Anharmonic zero-point energy of NNO

In dimensionless normal coordinates q ∈ ℝ⁴, without rotational and Coriolis terms, model NNO by H = Σωᵢ(pᵢ² + qᵢ²)/2 + V₃ + V₄ + 0.3Σqᵢ⁶, with pᵢ = −i∂ᵢ. In cm⁻¹, ω₁ = 2346 (N–N stretch), ω₂ = 1331 (N–O stretch), ω₃ = 620 (bend) and ω₄ = 620 (bend), and

V₃ = −73q₁³ − 217q₁²q₂ + 81q₁q₂² + 59(q₁q₃² + q₁q₄²) − 60q₂³ + 56(q₂q₃² + q₂q₄²),
V₄ = 7.4q₁⁴ + 18q₁²q₂² − 31(q₁²q₃² + q₁²q₄²) − 8.6q₁q₂³ + 3.4q₂⁴ − 10(q₂²q₃² + q₂²q₄²) + 2.6(q₃⁴ + q₄⁴) + 5.1q₃²q₄².

These are the leading terms, rounded, of a fit to B3LYP/def2-TZVPP gradients, and the sextic wall is added by hand. Bound the lowest eigenvalue E. All claims are about this model, not about experiment.

Bounds, including any figure marked "at least", are rounded outwards (lower ones down, upper ones up), and the threshold for t is rounded up. Widths and percentages come from the printed numbers.

The wall is needed. Without it, the potential along q = t(1, 0, 1, 0) is 1483t² − 14t³ − 21t⁴, negative beyond t = 8.08, so a wave packet moved out there has arbitrarily low energy.

The harmonic ground state has energy 2458.5, plus ¾(7.4 + 3.4 + 5.2) + ¼(18 − 62 − 20 + 5.1) = −2.725 from V₄ and 2.25 from the wall. So E ≤ 2458.025. At second order, V₃'s mean slopes lower this by 10²/4692 + 142.5²/2662 = 7.65, and its three-quantum states by 4.62 (1.95 from q₁²q₂). The result, 2445.76, is no bound.

For polynomials Wᵢ(q), ‖(∂ᵢ + Wᵢ)ψ‖² ≥ 0 says that pᵢ² ≥ ∂ᵢWᵢ − Wᵢ². So E ≥ L if the potential plus Σωᵢ(∂ᵢWᵢ − Wᵢ²)/2 − L is a sum of squares. A semidefinite program finds W and Gram matrices of sizes 16, 8, 8 and 3, which are then made exact and checked. The slack is the distance from L to the best upper bound, 2445.78, relative to the 12.2 by which the harmonic state lies above that.

terms in Wᵢ | coefficients | L | slack | time
linear | 8 | 1642.3 | 6590% | 100 ms
linear, and qᵢ², qᵢ³ | 14 | 2248.2 | 1620% | 100 ms
any quadratic (without qᵢ³) | 22 | 2118.3 | 2680% | 200 ms
cubic in qᵢ and one other mode | 42 | 2444.0 | 15% | 100 ms
any cubic | 48 | 2444.2 | 13% | 200 ms

Ritz's method gives E ≤ 2450.44 with up to 2 quanta (15 states), 2445.80 with up to 4 quanta (70 states) and 2445.78 with up to 6 quanta (210 states). Up to 14 quanta change none of these digits.

The last certificate's largest terms are

W₁ ≈ 0.995q₁ − 0.071q₁q₂ − 0.031q₁² + 0.017q₃² + 0.017q₄²
W₂ ≈ 0.999q₂ − 0.085 − 0.045q₂² − 0.038q₁² + 0.037q₁q₂
W₃ ≈ 0.997q₃ + 0.049q₂q₃ + 0.03q₁q₃ − 0.027q₁²q₃ − 0.008q₂²q₃
W₄ ≈ 0.997q₄ + 0.049q₂q₄ + 0.03q₁q₄ − 0.027q₁²q₄ − 0.008q₂²q₄

To first order, −217q₁²q₂ calls for 2·(−217)/6023 = −0.072 as the coefficient of q₁q₂ in W₁; the optimum has −0.071. The dual program is a relaxation: it minimizes the energy over moments of q that obey just these inequalities. The next table gives the fall in L when one Wᵢ alone is kept linear, and uncertified moments for linear W / cubic W / the best Ritz state.

mode | loss | ⟨q⟩ | ⟨q²⟩ | ⟨q⁴⟩
1 (2346) | 200 | −0.039 / 0.004 / 0.004 | 0.911 / 0.509 / 0.508 | 28.69 / 0.77 / 0.78
2 (1331) | 63 | 0.049 / 0.108 / 0.107 | 0.633 / 0.520 / 0.519 | 13.53 / 0.79 / 0.82
3 (620) | 1.2 | 0 | 0.717 / 0.505 / 0.503 | 18.70 / 0.77 / 0.76
4 (620) | 1.2 | 0 | 0.717 / 0.505 / 0.503 | 18.70 / 0.77 / 0.76

Of the first row's slack, the second row (one-mode terms) removes 75%, and the fourth (those and pairs of modes) 99.78%. For this model of NNO, 2444.2 ≤ E ≤ 2445.78, a width of 0.065% of E. The harmonic value 2458.5 is too high by at least 12, and the second-order one is not excluded. With the wall raised from 0.3, the same methods give [2447.2, 2450.5] (width 3.3) at 0.9 and [2456.9, 2465.6] (width 8.7) at 3.

Gaps and ratios use the printed bounds unless stated. Intermediate decimals and uncertified values are each rounded from full precision, but the second-order result uses the printed terms. The final lower bound is the row 'any cubic', and needs its whole certificate, not just the terms printed.